Anticommuting sets for eight Majorana fermions with seven couplings

The γᵢ are Hermitian, with γᵢγⱼ + γⱼγᵢ = 2δᵢⱼ, and act on 16 states, of both fermion parities. A string is a Hermitian product such as iγ₁γ₂, and squares to 1. Enclose the lowest eigenvalue E₀ of
  (a) H = 3iγ₂γ₄ + 2γ₁γ₂γ₄γ₇ − 2γ₁γ₂γ₅γ₈ + 2γ₁γ₂γ₆γ₈ − 2γ₁γ₄γ₆γ₇ − 4γ₂γ₅γ₆γ₇ + 3γ₃γ₄γ₅γ₈
  (b) H = 2iγ₂γ₄ − 2γ₁γ₂γ₄γ₇ + 2γ₁γ₂γ₅γ₈ + 2γ₁γ₂γ₆γ₈ + γ₁γ₄γ₆γ₇ + γ₂γ₅γ₆γ₇ + 2γ₃γ₄γ₅γ₈

Bounds are rounded outwards (lower ones down, upper ones up). Percentages come from the rounded numbers as printed.

(a) Giving each term its own lowest eigenvalue, E₀ ≥ −18. These terms anticommute:
  iγ₂γ₄ with γ₁γ₂γ₅γ₈, γ₁γ₂γ₆γ₈, γ₁γ₄γ₆γ₇, γ₂γ₅γ₆γ₇, γ₃γ₄γ₅γ₈
  γ₁γ₂γ₄γ₇ with γ₁γ₄γ₆γ₇, γ₃γ₄γ₅γ₈
  γ₁γ₂γ₅γ₈ with γ₁γ₂γ₆γ₈, γ₁γ₄γ₆γ₇
  γ₁γ₂γ₆γ₈ with γ₃γ₄γ₅γ₈
  γ₁γ₄γ₆γ₇ with γ₃γ₄γ₅γ₈
  γ₂γ₅γ₆γ₇ with γ₃γ₄γ₅γ₈
A sum Σ aP of mutually anticommuting strings squares to Σ a², so it is at least −√(Σ a²). Splitting the terms into such groups,
  3iγ₂γ₄ − 4γ₂γ₅γ₆γ₇ + 3γ₃γ₄γ₅γ₈ ≥ −√(9 + 16 + 9) = −√34
  2γ₁γ₂γ₄γ₇ − 2γ₁γ₄γ₆γ₇ ≥ −√(4 + 4) = −2√2
  −2γ₁γ₂γ₅γ₈ + 2γ₁γ₂γ₆γ₈ ≥ −√(4 + 4) = −2√2
and E₀ ≥ −4√2 − √34 ≥ −11.4879.

Putting a = ⟨P⟩ gives Σ⟨P⟩² ≤ 1 on any such set. These inequalities can be added with weights, even where the sets overlap. The weighted sets
  3 × {iγ₂γ₄, γ₂γ₅γ₆γ₇, γ₃γ₄γ₅γ₈}
  2 × {γ₁γ₂γ₄γ₇, γ₁γ₄γ₆γ₇, γ₃γ₄γ₅γ₈}
  2 × {iγ₂γ₄, γ₁γ₂γ₅γ₈, γ₁γ₂γ₆γ₈}
add up to 5⟨iγ₂γ₄⟩² + 2⟨γ₁γ₂γ₄γ₇⟩² + 2⟨γ₁γ₂γ₅γ₈⟩² + 2⟨γ₁γ₂γ₆γ₈⟩² + 2⟨γ₁γ₄γ₆γ₇⟩² + 3⟨γ₂γ₅γ₆γ₇⟩² + 5⟨γ₃γ₄γ₅γ₈⟩² ≤ 7. By Cauchy–Schwarz, with each squared coupling divided by its coefficient in that sum,
  ⟨H⟩² ≤ 7·(9/5 + 4/2 + 4/2 + 4/2 + 4/2 + 16/3 + 9/5) = 1778/15,
so E₀ ≥ −10.8874.

For an upper bound, start from the uniform mixture with γ₁γ₂γ₄γ₇ = γ₁γ₂γ₆γ₈ = −1, γ₂γ₅γ₆γ₇ = 1. With c = cos θ and s = sin θ, U = exp(iθG/2) has U†PU = cP + i·sPG if P anticommutes with G. Apply U in turn for
  G = iγ₂γ₆, c₁ = 21/29, s₁ = 20/29
  G = γ₁γ₄γ₆γ₈, c₂ = 12/13, s₂ = −5/13
  G = iγ₅γ₆, c₃ = 15/17, s₃ = 8/17
  G = iγ₂γ₃γ₄γ₆γ₇γ₈, c₄ = 12/13, s₄ = −5/13
Only products of the fixed strings have nonzero means in the starting state, so ⟨iγ₂γ₄⟩ = s₂ = −5/13, ⟨γ₁γ₂γ₄γ₇⟩ = −c₁c₄ = −252/377, ⟨γ₁γ₂γ₅γ₈⟩ = c₂s₃ = 96/221, ⟨γ₁γ₂γ₆γ₈⟩ = −c₂c₃c₄ = −2160/2873, ⟨γ₁γ₄γ₆γ₇⟩ = s₁c₂c₃c₄ = 43200/83317, ⟨γ₂γ₅γ₆γ₇⟩ = c₂c₄ = 144/169, ⟨γ₃γ₄γ₅γ₈⟩ = c₂s₄ = −60/169. This gives ⟨H⟩ = 3·(−5/13) + 2·(−252/377) − 2·(96/221) + 2·(−2160/2873) − 2·(43200/83317) − 4·(144/169) + 3·(−60/169) ≤ −10.3735.

Hence −10.8874 ≤ E₀ ≤ −10.3735, a gap of 5.0% of the trial energy's depth below the spectrum's mean (at 0). Numerically (uncertified) E₀ ≈ −10.5486, so the lower bound has 66% of the slack.

(b) Term by term, E₀ ≥ −12. Grouping the terms,
  2iγ₂γ₄ + 2γ₁γ₂γ₅γ₈ + 2γ₁γ₂γ₆γ₈ ≥ −√(4 + 4 + 4) = −2√3
  −2γ₁γ₂γ₄γ₇ + γ₁γ₄γ₆γ₇ + 2γ₃γ₄γ₅γ₈ ≥ −√(4 + 1 + 4) = −3
  γ₂γ₅γ₆γ₇ ≥ −1
and E₀ ≥ −4 − 2√3 ≥ −7.4642.

The weighted sets
  2 × {iγ₂γ₄, γ₂γ₅γ₆γ₇, γ₃γ₄γ₅γ₈}
  4 × {γ₁γ₂γ₄γ₇, γ₁γ₄γ₆γ₇, γ₃γ₄γ₅γ₈}
  5 × {iγ₂γ₄, γ₁γ₂γ₅γ₈, γ₁γ₂γ₆γ₈}
add up to 7⟨iγ₂γ₄⟩² + 4⟨γ₁γ₂γ₄γ₇⟩² + 5⟨γ₁γ₂γ₅γ₈⟩² + 5⟨γ₁γ₂γ₆γ₈⟩² + 4⟨γ₁γ₄γ₆γ₇⟩² + 2⟨γ₂γ₅γ₆γ₇⟩² + 6⟨γ₃γ₄γ₅γ₈⟩² ≤ 11. By Cauchy–Schwarz,
  ⟨H⟩² ≤ 11·(4/7 + 4/4 + 4/5 + 4/5 + 1/4 + 1/2 + 4/6) = 21197/420,
so E₀ ≥ −7.1042.

For an upper bound, start from the uniform mixture with γ₁γ₂γ₄γ₇ = 1, γ₂γ₅γ₆γ₇ = γ₁γ₂γ₅γ₈ = −1. Apply U in turn for
  G = iγ₅γ₆, c₁ = 21/29, s₁ = 20/29
  G = γ₄γ₅γ₆γ₇, c₂ = 15/17, s₂ = −8/17
  G = iγ₁γ₂γ₃γ₅γ₇γ₈, c₃ = 12/13, s₃ = −5/13
  G = iγ₂γ₆, c₄ = 40/41, s₄ = 9/41
Then ⟨iγ₂γ₄⟩ = s₂c₃c₄ = −3840/9061, ⟨γ₁γ₂γ₄γ₇⟩ = c₃c₄ = 480/533, ⟨γ₁γ₂γ₅γ₈⟩ = −c₁c₂c₄ = −12600/20213, ⟨γ₁γ₂γ₆γ₈⟩ = −s₁c₂c₃ = −3600/6409, ⟨γ₁γ₄γ₆γ₇⟩ = −c₃s₄ = −108/533, ⟨γ₂γ₅γ₆γ₇⟩ = −c₂c₃ = −180/221, ⟨γ₃γ₄γ₅γ₈⟩ = s₃ = −5/13. This gives ⟨H⟩ = 2·(−3840/9061) − 2·(480/533) + 2·(−12600/20213) + 2·(−3600/6409) − 108/533 − 180/221 + 2·(−5/13) ≤ −6.8051.

Hence −7.1042 ≤ E₀ ≤ −6.8051, a gap of 4.4% of the trial energy's depth below the spectrum's mean (at 0). Numerically E₀ ≈ −6.8942, so the lower bound has 70% of the slack.